Magnetization steps of spins 1/2 on a polyhedron of 20 triangles and 6 quadrilaterals

All 18 sites have spin s = 1/2. H = Σ J Sᵢ·Sⱼ over 42 bonds:
J = 1 on the path 1–2–…–18, 1–3, 1–4, 1–8, 2–6, 2–9, 3–5, 4–8, 5–7, 6–9, 6–10, 6–12, 7–9, 7–12, 7–13, 9–13, 10–12, 10–13, 10–14, 11–15, 11–16, 12–18, 13–18, 14–17, 15–17, 16–18
Bound the lowest energy E(S) of each total spin. With M the total Sᶻ, which M are provably the ground state's in H − hM?

Bounds on E(S) are rounded outwards (lower ones down, upper ones up), and the largest ε is rounded up. Gaps, steps and percentages come from the printed numbers.

The polarized state has E(9) = 42×0.25 = 10.5. A magnon Σ uᵢS⁻ᵢ lowers this by ε if εuᵢ = Σⱼ J sⱼ(uᵢ − uⱼ). Here Σⱼ J sⱼ is 2 on {1…5,8,11,14…18} and 3 on {6,7,9,10,12,13}, which leads to ε(ε − 1)(ε − 2)(ε − 3)(ε² − 4ε + 1)(ε³ − (15/2)ε² + 18ε − 109/8)²(ε³ − (17/2)ε² + (45/2)ε − 147/8)² = 0. The largest ε is the top root of ε³ − (17/2)ε² + (45/2)ε − 147/8, just under 4.1268 (2-fold). Magnons are bosons whose hard cores and SᶻSᶻ repulsion (J > 0) only raise the energy, so E(9 − k) ≥ 10.5 − 4.1268k, and ε is the saturation field.

For S = 3, split H − 0.7M into solvable pieces and their symmetry images, whose minima add up to a lower bound. S(A) sums the spins on the sites A, and a ⊗ b → c gives the sizes of two spins and of their sum. M′ is a piece's own M:
  0.45 S(1,2,3)² − 0.3M′ is least at spin 1/2: 0.45×0.75 − 0.3×(1/2) = 0.1875; likewise S(1,4,8)², S(3,4,5)², S(11,15,16)², S(14,15,17)² and S(16,17,18)²
  0.05 S(1,3,4)² is least at spin 1/2: 0.05×0.75 = 0.0375; likewise S(15,16,17)²
  0.35 S(2,6,9)² is least at spin 1/2: 0.35×0.75 = 0.2625; likewise S(5,6,7)², S(7,8,9)², S(10,11,12)², S(10,13,14)² and S(12,13,18)²
  0.15 S(6,7,12)² is least at spin 1/2: 0.15×0.75 = 0.1125; likewise S(6,9,10)², S(6,10,12)², S(7,9,13)², S(7,12,13)² and S(9,10,13)²
  0.1 S(1,9)·S(2,8) − 0.1M′ is least at 1 ⊗ 1 → 0: 0.1×(−2) − 0.1×0 = −0.2 [6 images]
  0.2 S(2,10)·S(6,9) − 0.2M′ is least at 1 ⊗ 1 → 0: 0.2×(−2) − 0.2×0 = −0.4 [6 images]
Bonds in several pieces get their full J: 0.9 + 0.1 = 1 on 1–2, 1–3; 0.7 + 0.2 + 0.1 = 1 on 2–6; 0.7 + 0.3 = 1 on 6–7; 2×0.3 + 2×0.2 = 1 on 6–10 (and bonds equivalent by symmetry). The pieces' fields total 2×0.3 + 0.1 = 0.7 on 1, 3, 4, 15, 16, 17; 0.3 + 0.2 + 2×0.1 = 0.7 on 2, 5, 8, 11, 14, 18; 3×0.2 + 0.1 = 0.7 on 6, 7, 9, 10, 12, 13. Subtract the squares' s(s+1) terms, 13.05. The sum is 6×0.1875 + 2×0.0375 + 6×0.2625 + 6×0.1125 − 6×0.2 − 6×0.4 − 13.05 = −13.2, so at M = S, E(S) ≥ −13.2 + 0.7S.

A moment bound minimizes ⟨H⟩ requiring only ⟨O†O⟩ ≥ 0 for spin polynomials O of a given degree, and that S² acts as S(S+1) in the moments used. From degree 2 it also uses two facts about a sector's lowest state: ⟨[H, Sᵢ·Sⱼ×Sₖ]⟩ = 0, and ⟨[O, [H, O]]⟩ ≥ 0 for O = Σ c Sᵢ·Sⱼ. At S = 3 the sizes are 21 (<0.1 s) and 867 (4 s) moments. Certified bounds on E(S), with the pieces retuned for each S:
S | multiplets | magnons ≥ | pieces ≥ | degree 1 ≥ | degree 2 ≥ | trial ≤
8 | 17 | 6.373 | 6.000 | −2.556 | 6.294 | 6.374
7 | 135 | 2.246 | 1.500 | −5.546 | 2.705 | 2.944
6 | 663 | −1.881 | −2.143 | −8.152 | −0.436 | 0.125
5 | 2244 | −6.008 | −5.143 | −10.383 | −3.152 | −2.665
4 | 5508 | −10.134 | −8.143 | −12.241 | −5.401 | −4.781
3 | 9996 | −14.261 | −11.100 | −13.726 | −7.202 | −6.656
2 | 13,260 | −18.388 | −11.250 | −14.839 | −8.531 | −7.772
1 | 11,934 | −22.515 | −11.250 | −15.581 | −9.294 | −8.629
0 | 4862 | −26.642 | −11.250 | −15.952 | −9.537 | −9.057

Relative to the spectrum's width, about 10.5 + 9.057 = 19.557, the worst gaps to the trial energies are 90% for magnons (at S = 0), 23% for pieces (at S = 3), 46% for degree 1 (at S = 8) and 3.9% for degree 2 (at S = 2).

M = S is lowest wherever its trial energy − hS is below the lower bound − hS′ of every other spin S′. That proves these steps below saturation:
  M = 7 between h = 2.944 + 0.436 = 3.38 and 6.373 − 2.944 = 3.429
  M = 8 between h = 6.374 − 2.705 = 3.669 and 10.5 − 6.374 = 4.126
The widest of these, at 8/9 of the full M, spans 11% of the saturation field. The table leaves M = 0, 1, 2, 3, 4, 5 and 6 undecided.